A self-gravitating Bose mixture of 3 + 5 particles with masses 1 and 5

In the 3D continuum (ħ = 1), 3 bosons A of mass 1 and 5 bosons B of mass 5 attract through −g/r, with g = 1 for AA, 25 for BB and 5 for AB. Bound the lowest energy E at zero total momentum.

Final and intermediate bounds are rounded outwards (lower ones down, upper ones up). Gaps come from the printed bounds.

1. Sharing the kinetic energy. Give like pairs k = (pᵢ − pⱼ)/2, and unlike ones, with i in A, k = xpᵢ − ypⱼ, where x + y = 1. Each k is conjugate to its pair's separation, so if the kinetic energy is Σ ak², H is a sum of hydrogen atoms, each at least −g²/(4a). Let S and S′ be each species' sum of p², and ±Q its total momentum. Then Σ k² is (3S − Q²)/4 over AA, (5S′ − Q²)/4 over BB, and 5x²S + 3y²S′ + 2xyQ² over AB. Matching the kinetic energy fixes the three a. The best x below comes from a scan.
x = 5/6: (1/14)(3S − Q²)/4 + (1/14)(5S′ − Q²)/4 + (9/70)(125S/36 + S′/12 + 5Q²/18) = S/2 + S′/10,
so E ≥ −(3·1²/(1/14) + 10·25²/(1/14) + 15·5²/(9/70))/4 = −67844/3 ≥ −22620.
x = 0.9: (1/96)(3S − Q²)/4 + (37/480)(5S′ − Q²)/4 + (35/288)(4.05S + 0.03S′ + 0.18Q²) = S/2 + S′/10,
so E ≥ −(3·1²/(1/96) + 10·25²/(37/480) + 15·5²/(35/288))/4 ≥ −21120.

2. Local energy. For ψ > 0, E is at least the least Hψ/ψ (Barta). Take a product of e^(−cr) over pairs, with c = μg and μ the reduced mass. Every 1/r cancels, each pair leaves −c²/(2μ), and each angle leaves −w cos θ, with w the product of the corner's two c over its mass. Maximize each triangle's three angles together. With unit vectors eᵢ along the opposite sides, taken round the triangle, Σ wᵢ cos θᵢ = w₁w₂w₃(Σ 1/wᵢ² − |Σ eᵢ/wᵢ|²)/2. Drop the square, unless one 1/w outweighs the other two: then the maximum is on a line, the two larger w less the smallest. Here c = 1/2 for AA, 125/2 for BB and 25/6 for AB, and the pairs leave −3·(1/4) − 10·(3125/4) − 15·(125/12) = −15939/2.
One triangle AAA: w = 1/4, 1/4, 1/4 give at most 3·(1/4)/2 = 0.375
15 triangles AAB: w = 25/12, 25/12, 125/36 give at most ((125/36)·(25/12)/(25/12) + (125/36)·(25/12)/(25/12) + (25/12)·(25/12)/(125/36))/2 ≤ 4.098
30 triangles ABB: w = 625/36, 625/12, 625/12 give at most 625/12 + 625/12 − 625/36 ≤ 86.81
Ten triangles BBB: w = 3125/4, 3125/4, 3125/4 give at most 3·(3125/4)/2 ≤ 1172
So E ≥ −15939/2 − 0.375 − 15·4.098 − 30·86.81 − 10·1172 ≥ −22360.

3. Product states. Any state bounds E from above, by −V²/(4T) after the best dilation, where V is its attraction and T its kinetic energy less the centre of mass's. N particles of mass m add N(1/m − 1/28)⟨p²⟩/2 to T. Clouds from e^(−ar) and e^(−br) have ⟨1/r₁₂⟩ = ab(a² + 3ab + b²)/(a + b)³, which is 5a/8 at a = b. For e^(−ar²/2) and e^(−br²/2) it's 2√(ab/(π(a + b))). T is 81/56 of an A's ⟨p²⟩ plus 23/56 of a B's.
With A in e^(−r) and B in e^(−8r), T = 81/56 + (23/56)·64 = 1553/56 and V = 3·5·1/8 + 250·5·8/8 + 75·8·(1² + 3·8 + 8²)/9³ ≥ 1325.1. So E ≤ −1325.1²/(4·(1553/56)) ≤ −15820.
With A in e^(−r²/2) and B in e^(−20r²), T = 1.5·(81/56 + (23/56)·40) = 429/16 and V = (2/√π)(3·√(1/2) + 250·√20 + 75·√(40/41)) ≥ 1347.5. So E ≤ −1347.5²/(4·(429/16)) = −660275/39 ≤ −16930.

Result: −21120 ≤ E ≤ −16930. Relative to the trial state's total binding, 16930, the gaps are 33.6% (shared kinetic energy at x = 5/6), 24.7% (shared kinetic energy at x = 0.9) and 32.1% (local energy).

Second case. 3 bosons A of mass 1 and 5 bosons B of mass 5 attract through −g/r, with g = 1 for AA, 1 for BB and 1 for AB.

1. Sharing the kinetic energy.
x = 5/6: (1/14)(3S − Q²)/4 + (1/14)(5S′ − Q²)/4 + (9/70)(125S/36 + S′/12 + 5Q²/18) = S/2 + S′/10,
so E ≥ −(3·1²/(1/14) + 10·1²/(1/14) + 15·1²/(9/70))/4 = −224/3 ≥ −74.67.
x = 0.8: (54/529)(3S − Q²)/4 + (178/2645)(5S′ − Q²)/4 + (70/529)(3.2S + 0.12S′ + 0.32Q²) = S/2 + S′/10,
so E ≥ −(3·1²/(54/529) + 10·1²/(178/2645) + 15·1²/(70/529))/4 ≥ −72.84.

2. Local energy. Here c = 1/2 for AA, 5/2 for BB and 5/6 for AB, and the pairs leave −3·(1/4) − 10·(5/4) − 15·(5/12) = −39/2.
One triangle AAA: w = 1/4, 1/4, 1/4 give at most 3·(1/4)/2 = 0.375
15 triangles AAB: w = 5/12, 5/12, 5/36 give at most 5/12 + 5/12 − 5/36 ≤ 0.6945
30 triangles ABB: w = 25/36, 5/12, 5/12 give at most ((25/36)·(5/12)/(5/12) + (25/36)·(5/12)/(5/12) + (5/12)·(5/12)/(25/36))/2 ≤ 0.8195
Ten triangles BBB: w = 5/4, 5/4, 5/4 give at most 3·(5/4)/2 = 1.875
So E ≥ −39/2 − 0.375 − 15·0.6945 − 30·0.8195 − 10·1.875 ≥ −73.63.

3. Product states. T is 81/56 of an A's ⟨p²⟩ plus 23/56 of a B's.
With A in e^(−3r) and B in e^(−7r), T = (81/56)·9 + (23/56)·49 = 232/7 and V = 3·5·3/8 + 10·5·7/8 + 15·3·7·(3² + 3·3·7 + 7²)/10³ = 87.49. So E ≤ −87.49²/(4·(232/7)) ≤ −57.73.
With A in e^(−r²) and B in e^(−9r²/2), T = 1.5·((81/56)·2 + (23/56)·9) = 1107/112 and V = (2/√π)(3·√1 + 10·√(9/2) + 15·√(18/11)) ≥ 48.973. So E ≤ −48.973²/(4·(1107/112)) ≤ −60.66.

Result: −72.84 ≤ E ≤ −60.66. Relative to the trial state's total binding, 60.66, the gaps are 23.1% (shared kinetic energy at x = 5/6), 20.1% (shared kinetic energy at x = 0.8) and 21.4% (local energy). Alone, each species' energy is at least −N²(N − 1)mg²/16 (Hall–Post), or −9/8 − 125/4 in all, so mixing gains at least 28.28.

Third case. 3 bosons A of mass 1 and 5 bosons B of mass 5 attract through −g/r, with g = 1 for AA, 2 for BB and 3 for AB.

1. Sharing the kinetic energy.
x = 5/6: (1/14)(3S − Q²)/4 + (1/14)(5S′ − Q²)/4 + (9/70)(125S/36 + S′/12 + 5Q²/18) = S/2 + S′/10,
so E ≥ −(3·1²/(1/14) + 10·2²/(1/14) + 15·3²/(9/70))/4 = −413.
x = 0.8: (54/529)(3S − Q²)/4 + (178/2645)(5S′ − Q²)/4 + (70/529)(3.2S + 0.12S′ + 0.32Q²) = S/2 + S′/10,
so E ≥ −(3·1²/(54/529) + 10·2²/(178/2645) + 15·3²/(70/529))/4 ≥ −411.0.

2. Local energy. Here c = 1/2 for AA, 5 for BB and 5/2 for AB, and the pairs leave −3·(1/4) − 10·5 − 15·(15/4) = −107.
One triangle AAA: w = 1/4, 1/4, 1/4 give at most 3·(1/4)/2 = 0.375
15 triangles AAB: w = 5/4, 5/4, 5/4 give at most 3·(5/4)/2 = 1.875
30 triangles ABB: w = 25/4, 5/2, 5/2 give at most ((25/4)·(5/2)/(5/2) + (25/4)·(5/2)/(5/2) + (5/2)·(5/2)/(25/4))/2 = 6.75
Ten triangles BBB: w = 5, 5, 5 give at most 3·5/2 = 7.5
So E ≥ −107 − 0.375 − 15·1.875 − 30·6.75 − 10·7.5 = −413.

3. Product states. T is 81/56 of an A's ⟨p²⟩ plus 23/56 of a B's.
With A in e^(−r) and B in e^(−2r), T = 81/56 + (23/56)·4 = 173/56 and V = 3·5·1/8 + 20·5·2/8 + 45·2·(1² + 3·2 + 2²)/3³ ≥ 63.541. So E ≤ −63.541²/(4·(173/56)) ≤ −326.7.
With A in e^(−3r²/2) and B in e^(−11r²/2), T = 1.5·((81/56)·3 + (23/56)·11) = 93/7 and V = (2/√π)(3·√(3/2) + 20·√(11/2) + 45·√(33/14)) ≥ 135.02. So E ≤ −135.02²/(4·(93/7)) ≤ −343.0.

Result: −411.0 ≤ E ≤ −343.0. Relative to the trial state's total binding, 343.0, the gaps are 20.4% (shared kinetic energy at x = 5/6), 19.8% (shared kinetic energy at x = 0.8) and 20.4% (local energy). Alone, each species' energy is at least −N²(N − 1)mg²/16 (Hall–Post), or −9/8 − 125 in all, so mixing gains at least 216.8.